Bazley's bounds for two particles on a sphere around a magnetic monopole, with inverse-quartic repulsion

Two charged particles on a sphere that is pierced evenly by three flux quanta have H = ½(π₁² + π₂²) + V, with V = 30/r⁴ along the chord r, for unit radius. The π are kinetic momenta, every Landau level is kept, and there is no Zeeman term. E is the lowest level with total angular momentum 0, whose states are spatially antisymmetric.

Bounds are rounded outwards (lower ones down, upper ones up); a tiny safety margin can shift even round values. Gaps come from the printed numbers.

Write the state as f(r) times the free state in the lowest Landau level. On f, H = 3/2 + K + V, and means ⟨…⟩ have the weight r⁷ on [0, 2]. Here Krᵏ = ¼k(k + 8) rᵏ − k(k + 6) rᵏ⁻², so Kr² = −16 + 5r². ⟨Krᵏ⟩ = 0 gives ⟨r⁻⁴⟩ = 1/8, ⟨r⁻²⟩ = 1/3, ⟨r²⟩ = 16/5, ⟨r⁴⟩ = 32/3, ⟨r⁶⟩ = 256/7 and ⟨r⁸⟩ = 128.

K has eigenfunctions f₀ = 1 and f₁ = 1 − (5/16)r², at 0 and 5, and ⟨f₁²⟩ = ⟨1 − (5/8)r² + (25/256)r⁴⟩ = 1 − 2 + 25/24 = 1/24. If P projects on the first n, Schwarz's inequality gives Bazley's V ≥ P(PV⁻¹P)⁻¹P. K plus this smaller operator is an n × n matrix with all other levels untouched, so its levels are lower bounds. V⁻¹ = r⁴/30 needs
⟨f₀|r⁴|f₀⟩ = ⟨r⁴⟩ = 32/3
⟨f₀|r⁴|f₁⟩ = ⟨r⁴ − (5/16)r⁶⟩ = 32/3 − 80/7 = −16/21
⟨f₁|r⁴|f₁⟩ = ⟨r⁴ − (5/8)r⁶ + (25/256)r⁸⟩ = 32/3 − 160/7 + 25/2 = 13/42.
Normalized, V⁻¹ ≈ [[0.3556, −0.1244], [−0.1244, 0.2476]], which is inverted before rounding.
n = 1 gives the level 30/(32/3) ≈ 2.813 < 5, so E − 3/2 ≥ 2.812.
For n = 2, inverting and adding K gives [[3.4125, 1.7146], [1.7146, 9.9000]], with lowest eigenvalue 6.65625 − √(3.24375² + 1.7146²) ≈ 2.987 < 12, so E − 3/2 ≥ 2.987.

From above, ⟨1/r⁴ − (5/16)/r²⟩ = 1/8 − 5/48 = 1/48 and ⟨1/r⁴ − (5/8)/r² + 25/256⟩ = 1/8 − 5/24 + 25/256 = 11/768 give the Ritz matrix [[3.750, 3.062], [3.062, 15.312]], with lowest eigenvalue 9.531 − √(5.781² + 3.062²) ≈ 2.989. Here are the bounds on E − 3/2, with gaps relative to V's shift of this level, about 2.99.
n | lower | upper | gap
1 | 2.812 | 3.751 | 31%
2 | 2.9872 | 2.9893 | 0.070%
4 | 2.98788 | 2.98836 | 0.016%
8 | 2.98807662 | 2.98807717 | 1.8×10⁻⁵%
16 | 2.98807672428 | 2.98807672465 | 1.2×10⁻⁸%
Altogether 4.48807672428 ≤ E ≤ 4.48807672465.